Lehmann's and Ritz's bounds from two functions for a quadratic-plus-quartic potential in three dimensions

(a) A particle in three dimensions has H = −∇² + V with V = r⁴ + 4r² (ħ²/2m = 1). E₀ < E₁ < … are its levels with angular momentum ℓ = 1. Enclose E₀ and E₁ with 2 × 2 matrices.
(b) As in (a), with ℓ = 2.
(c) As in (a), with ℓ = 3.

Bounds, including those on roots, are rounded outwards (lower ones down, upper ones up). Percentage gaps come from the rounded numbers as printed.

(a) Writing ψ = rYf(r), with Y a spherical harmonic, makes f a radial function in 5 dimensions, with ∇²f = f″ + 4f′/r and weight r⁴.

The harmonic potential V₀ = 9r² has levels eₙ = 3(4n + 5). Since
  V − V₀ + 25/4 = r⁴ − 5r² + 25/4 = (r² − 5/2)² ≥ 0
min–max gives E₂ ≥ 39 − 25/4 = 131/4.

Put K = H − 131/4, and take χ₁ = φ = e^(−3r²/2) and χ₂ = r²φ. Then Kχ₁ = (r⁴ − 5r² − 71/4)φ and Kχ₂ = (r⁶ − 5r⁴ − 23r²/4 − 10)φ. Averaging over the normalized φ², ⟨rⁿ⁺²⟩/⟨rⁿ⟩ = (n + 5)/6, so ⟨r²⟩ = 5/6, ⟨r⁴⟩ = 35/36, ⟨r⁶⟩ = 35/24, ⟨r⁸⟩ = 385/144, ⟨r¹⁰⟩ = 5005/864 and ⟨r¹²⟩ = 25025/1728. Then
  A₁₁ = (χ₁, Kχ₁) = ⟨r⁴ − 5r² − 71/4⟩ = 35/36 − 25/6 − 71/4 = −377/18
  A₁₂ = (χ₁, Kχ₂) = ⟨r⁶ − 5r⁴ − 23r²/4 − 10⟩ = 35/24 − 175/36 − 115/24 − 10 = −655/36
  A₂₂ = (χ₂, Kχ₂) = ⟨r⁸ − 5r⁶ − 23r⁴/4 − 10r²⟩ = 385/144 − 175/24 − 805/144 − 25/3 = −445/24
  B₁₁ = (Kχ₁, Kχ₁) = ⟨r⁸ − 10r⁶ − 21r⁴/2 + 355r²/2 + 5041/16⟩ = 385/144 − 175/12 − 245/24 + 1775/12 + 5041/16 = 15871/36
  B₁₂ = (Kχ₁, Kχ₂) = ⟨r¹⁰ − 10r⁸ + 3r⁶/2 + 215r⁴/2 + 2433r²/16 + 355/2⟩ = 5005/864 − 1925/72 + 35/16 + 7525/72 + 4055/32 + 355/2 = 84235/216
  B₂₂ = (Kχ₂, Kχ₂) = ⟨r¹² − 10r¹⁰ + 27r⁸/2 + 75r⁶/2 + 2129r⁴/16 + 115r² + 100⟩ = 25025/1728 − 25025/432 + 1155/32 + 875/16 + 74515/576 + 575/6 + 100 = 53645/144
and the overlaps are S = [[1, 5/6], [5/6, 35/36]]. A is negative definite, with determinant 37135/648.

Write E = 131/4 − s. Ritz's det(A + sS) = 0 is 36s² − 1112s + 7427 = 0, with roots of at least 21.1211 and 9.7677. Lehmann's det(B + sA) = 0 is 38196s² − 1190400s + 8100899 = 0, with roots of at most 21.1268 and 10.0389. The latter is Ritz's method for 1/K on the vectors Kχ, and gives lower bounds on E₀ and E₁, since K has no third negative level.

So 11.6232 ≤ E₀ ≤ 11.6289 and 22.7111 ≤ E₁ ≤ 22.9823, gaps of 0.051% and 2.4% of the numerical spacing. The uncertified numerical values are 11.62409 and 22.81585.

(b) Writing ψ = r²Yf(r), with Y a spherical harmonic, makes f a radial function in 7 dimensions, with ∇²f = f″ + 6f′/r and weight r⁶.

The harmonic potential V₀ = 9r² has levels eₙ = 3(4n + 7). Since
  V − V₀ + 25/4 = r⁴ − 5r² + 25/4 = (r² − 5/2)² ≥ 0
min–max gives E₂ ≥ 45 − 25/4 = 155/4.

Put K = H − 155/4, and take χ₁ = φ = e^(−3r²/2) and χ₂ = r²φ. Then Kχ₁ = (r⁴ − 5r² − 71/4)φ and Kχ₂ = (r⁶ − 5r⁴ − 23r²/4 − 14)φ. Averaging over the normalized φ², ⟨rⁿ⁺²⟩/⟨rⁿ⟩ = (n + 7)/6, so ⟨r²⟩ = 7/6, ⟨r⁴⟩ = 7/4, ⟨r⁶⟩ = 77/24, ⟨r⁸⟩ = 1001/144, ⟨r¹⁰⟩ = 5005/288 and ⟨r¹²⟩ = 85085/1728. Then
  A₁₁ = (χ₁, Kχ₁) = ⟨r⁴ − 5r² − 71/4⟩ = 7/4 − 35/6 − 71/4 = −131/6
  A₁₂ = (χ₁, Kχ₂) = ⟨r⁶ − 5r⁴ − 23r²/4 − 14⟩ = 77/24 − 35/4 − 161/24 − 14 = −105/4
  A₂₂ = (χ₂, Kχ₂) = ⟨r⁸ − 5r⁶ − 23r⁴/4 − 14r²⟩ = 1001/144 − 385/24 − 161/16 − 49/3 = −2555/72
  B₁₁ = (Kχ₁, Kχ₁) = ⟨r⁸ − 10r⁶ − 21r⁴/2 + 355r²/2 + 5041/16⟩ = 1001/144 − 385/12 − 147/8 + 2485/12 + 5041/16 = 17231/36
  B₁₂ = (Kχ₁, Kχ₂) = ⟨r¹⁰ − 10r⁸ + 3r⁶/2 + 207r⁴/2 + 2753r²/16 + 497/2⟩ = 5005/288 − 5005/72 + 77/16 + 1449/8 + 19271/96 + 497/2 = 13993/24
  B₂₂ = (Kχ₂, Kχ₂) = ⟨r¹² − 10r¹⁰ + 27r⁸/2 + 59r⁶/2 + 2769r⁴/16 + 161r² + 196⟩ = 85085/1728 − 25025/144 + 3003/32 + 4543/48 + 19383/64 + 1127/6 + 196 = 324275/432
and the overlaps are S = [[1, 7/6], [7/6, 7/4]]. A is negative definite, with determinant 18515/216.

Write E = 155/4 − s. Ritz's det(A + sS) = 0 is 12s² − 384s + 2645 = 0, with roots of at least 21.9651 and 10.0348. Lehmann's det(B + sA) = 0 is 95220s² − 3070680s + 21490943 = 0, with roots of at most 21.9799 and 10.2684.

So 16.7701 ≤ E₀ ≤ 16.7849 and 28.4816 ≤ E₁ ≤ 28.7152, gaps of 0.13% and 2.0% of the numerical spacing. The uncertified numerical values are 16.77216 and 28.60216.

(c) Writing ψ = r³Yf(r), with Y a spherical harmonic, makes f a radial function in 9 dimensions, with ∇²f = f″ + 8f′/r and weight r⁸.

The harmonic potential V₀ = 9r² has levels eₙ = 3(4n + 9). Since
  V − V₀ + 25/4 = r⁴ − 5r² + 25/4 = (r² − 5/2)² ≥ 0
min–max gives E₂ ≥ 51 − 25/4 = 179/4.

Put K = H − 179/4, and take χ₁ = φ = e^(−3r²/2) and χ₂ = r²φ. Then Kχ₁ = (r⁴ − 5r² − 71/4)φ and Kχ₂ = (r⁶ − 5r⁴ − 23r²/4 − 18)φ. Averaging over the normalized φ², ⟨rⁿ⁺²⟩/⟨rⁿ⟩ = (n + 9)/6, so ⟨r²⟩ = 3/2, ⟨r⁴⟩ = 11/4, ⟨r⁶⟩ = 143/24, ⟨r⁸⟩ = 715/48, ⟨r¹⁰⟩ = 12155/288 and ⟨r¹²⟩ = 230945/1728. Then
  A₁₁ = (χ₁, Kχ₁) = ⟨r⁴ − 5r² − 71/4⟩ = 11/4 − 15/2 − 71/4 = −45/2
  A₁₂ = (χ₁, Kχ₂) = ⟨r⁶ − 5r⁴ − 23r²/4 − 18⟩ = 143/24 − 55/4 − 69/8 − 18 = −413/12
  A₂₂ = (χ₂, Kχ₂) = ⟨r⁸ − 5r⁶ − 23r⁴/4 − 18r²⟩ = 715/48 − 715/24 − 253/16 − 27 = −1385/24
  B₁₁ = (Kχ₁, Kχ₁) = ⟨r⁸ − 10r⁶ − 21r⁴/2 + 355r²/2 + 5041/16⟩ = 715/48 − 715/12 − 231/8 + 1065/4 + 5041/16 = 2031/4
  B₁₂ = (Kχ₁, Kχ₂) = ⟨r¹⁰ − 10r⁸ + 3r⁶/2 + 199r⁴/2 + 3073r²/16 + 639/2⟩ = 12155/288 − 3575/24 + 143/16 + 2189/8 + 9219/32 + 639/2 = 56405/72
  B₂₂ = (Kχ₂, Kχ₂) = ⟨r¹² − 10r¹⁰ + 27r⁸/2 + 43r⁶/2 + 3409r⁴/16 + 207r² + 324⟩ = 230945/1728 − 60775/144 + 6435/32 + 6149/48 + 37499/64 + 621/2 + 324 = 544847/432
and the overlaps are S = [[1, 3/2], [3/2, 11/4]]. A is negative definite, with determinant 8203/72.

Write E = 179/4 − s. Ritz's det(A + sS) = 0 is 36s² − 1176s + 8203 = 0, with roots of at least 22.5716 and 10.095. Lehmann's det(B + sA) = 0 is 295308s² − 9732000s + 69114373 = 0, with roots of at most 22.5993 and 10.3562.

So 22.1507 ≤ E₀ ≤ 22.1784 and 34.3938 ≤ E₁ ≤ 34.6550, gaps of 0.22% and 2.1% of the numerical spacing. The uncertified numerical values are 22.15482 and 34.55909.